Handy–Bessis bounds for a symmetric top in the potential −10 cos θ − cos²θ, with M = 1 and K = −1

A symmetric top, whose axis is at an angle θ to a field, has H = J² + V with V = −10 cos θ − cos²θ. Energies are in units of the rotational constant B, and leave out the constant (A − B)K². The angular momentum is M = 1 about the field and K = −1 about the axis, and J is not truncated. Bound the lowest level of this sector, E₀.

Bounds, including derived ones, are rounded outwards (lower ones down, upper ones up). Widths come from the printed numbers.

Let z = cos θ, with a prime for d/dz. The lowest state has no node, so μₜ = ∫zᵗ Gψ dz, with G = (1 − z), are the moments of a positive measure. For a test function Gh, (H − E)Gh = GR with
  R = (z² − 1)h″ + (4z + 2)h′ + (−z² − 10z + 2 − E)h.
At E = E₀, ∫GRψ dz = 0. Taking h = zᵗ gives
  −μₜ₊₂ − 10μₜ₊₁ + [(t + 1)(t + 2) − E]μₜ + 2tμₜ₋₁ − t(t − 1)μₜ₋₂ = 0
With μ₀ = 1, in terms of E and μ₁,
  μ₂ = 2 − E − 10μ₁
  μ₃ = −18 + 10E + 106μ₁ − Eμ₁
  μ₄ = 202 − 114E + E² − 1176μ₁ + 20Eμ₁
  μ₅ = −2368 + 1352E − 20E² + 13814μ₁ − 326Eμ₁ + E²μ₁
  μ₆ = 29572 − 17050E + 344E² − E³ − 172452μ₁ + 5028Eμ₁ − 30E²μ₁

Their Hankel matrix must be positive, also when weighted by 1 − z². For instance,
  μ₂ − μ₁² = 2 − E − 10μ₁ − μ₁² ≥ 0
  μ₂μ₄ − μ₃² = 80 − 70E + 16E² − E³ − 556μ₁ + 200Eμ₁ − 10E²μ₁ + 524μ₁² + 12Eμ₁² − E²μ₁² ≥ 0
Where that fails, some h has R > 0, which the integral above forbids at E₀. At E = 1.8,
  h = z⁴ + 2z³ + 3z² + 3z + 1.42
  h′ = 4z³ + 6z² + 6z + 3
  h″ = 12z² + 12z + 6
  R = −z⁶ − 12z⁵ + 5.2z⁴ + 11.4z³ − 0.82z² − 1.6z + 0.284
R is positive for −1 < z < 1, with minimum 0.018 at z ≈ 0.236. As h > 0 too, the local energy E + R/h exceeds E, and E₀ > 1.8 (Barta).
At E = 2.061,
  h = z⁶ + 4z⁵ + 12.3z⁴ + 30.2z³ + 51.4z² + 52.13z + 22.93
  h′ = 6z⁵ + 20z⁴ + 49.2z³ + 90.6z² + 102.8z + 52.13
  h″ = 30z⁴ + 80z³ + 147.6z² + 181.2z + 102.8
  R = −z⁸ − 14z⁷ + 1.639z⁶ + 18.556z⁵ + 0.2497z⁴ − 5.9722z³ + 0.2346z² + 0.44007z + 0.06127
R is positive for −1 < z < 1, with minimum 0.019 at z ≈ −0.152. Also h > 0, so E₀ > 2.061.
At E = 5,
  h = −z² − 2z − 0.8
  h′ = −2z − 2
  h″ = −2
  R = z⁴ + 12z³ + 13.8z² + 2z + 0.4
R is positive for −1 < z < 1, with minimum 0.32 at z ≈ −0.0809. Here h changes sign at z ≈ −0.553. Kept only where h < 0, so that hR < 0, the test function is a trial state of energy below E, so E₀ < 5.
At E = 2.07,
  h = −z⁶ − 5z⁵ − 16z⁴ − 39z³ − 66.2z² − 67.22z − 29.53
  h′ = −6z⁵ − 25z⁴ − 64z³ − 117z² − 132.4z − 67.22
  h″ = −30z⁴ − 100z³ − 192z² − 234z − 132.4
  R = z⁸ + 15z⁷ + 12.07z⁶ − 12.65z⁵ − 10.68z⁴ + 1.95z³ + 2.364z² + 0.3254z + 0.0271
R is positive for −1 < z < 1, with minimum 0.012 at z ≈ −0.539. Here h < 0, so the local energy E + R/h is below E, and E₀ < 2.07.
The table has the best bounds found as more moments are used, each with an exactly checked h. Diagonalization guides the search for E. The interval's width is relative to the first excitation energy in this sector, E₁ − E₀ ≈ 6.08.

moments up to | matrix size | E₀ | width | seconds
z² | 2 | [−9.1, 11.1] | 3.3 | 0.03
z⁴ | 3 | [−1.2, 4.1] | 0.87 | 0.03
z⁶ | 4 | [1.85, 2.18] | 0.054 | 0.04
z⁸ | 5 | [2.0628, 2.0686] | 9.5×10⁻⁴ | 0.04
z¹⁰ | 6 | [2.066272, 2.066322] | 8.2×10⁻⁶ | 0.04
z¹² | 7 | [2.06630068, 2.06630093] | 4.1×10⁻⁸ | 0.05

With moments up to z⁶: without the matrix weighted by 1 − z², only E₀ ≤ 22.8 is found.

Perturbation theory about the free top multiplies its lowest state by 1 + h₁ + h₂ + …, with
  h₁ = 2.4z + 0.1z²
  h₂ = (44292z + 147288z² + 11800z³ + 225z⁴)/63000
Its partial sums, of the terms as rounded, compare with the best bounds on E₀ as follows.

order | energy term | sum | (sum − nearer bound)/(E₁ − E₀)
0 and 1 | 6.6 | 6.60 | 0.75
2 | −2861/875 ≈ −3.27 | 3.33 | 0.21
3 | −26687/9375 ≈ −2.85 | 0.48 | −0.26
4 | ≈ −1.33 | −0.85 | −0.48
5 | ≈ 1.47 | 0.62 | −0.24
6 | ≈ 4.23 | 4.85 | 0.46

Let E* be the lowest level for M = 2. With test functions (1 − z)^(3/2) (1 + z)^(1/2) h,
  R = (z² − 1)h″ + (6z + 2)h′ + (−z² − 10z + 6 − E)h
  −μₜ₊₂ − 10μₜ₊₁ + [(t + 2)(t + 3) − E]μₜ + 2tμₜ₋₁ − t(t − 1)μₜ₋₂ = 0
  μ₂ = 6 − E − 10μ₁
  μ₃ = −58 + 10E + 112μ₁ − Eμ₁
  μ₄ = 698 − 126E + E² − 1316μ₁ + 20Eμ₁
At E = 6.7,
  h = z⁴ + 3z³ + 6z² + 7.7z + 4.64
  h′ = 4z³ + 9z² + 12z + 7.7
  h″ = 12z² + 18z + 12
  R = −z⁶ − 13z⁵ − 0.7z⁴ + 10.2z³ + 4.16z² + 0.41z + 0.152
R is positive for −1 < z < 1, with minimum 0.050 at z ≈ −0.543. Also h > 0, so E* > 6.7.
At E = 6.87,
  h = −z⁴ − 4z³ − 8.6z² − 11.5z − 6.96
  h′ = −4z³ − 12z² − 17.2z − 11.5
  h″ = −12z² − 24z − 17.2
  R = z⁶ + 14z⁵ + 13.47z⁴ − 3.02z³ − 2.958z² + 0.205z + 0.2552
R is positive for −1 < z < 1, with minimum 0.080 at z ≈ −0.335. Here h < 0, so the local energy E + R/h is below E, and E* < 6.87.
Moments up to z¹² put E* in [6.81752409, 6.81752413], and E* − E₀ in [4.75122316, 4.75122345].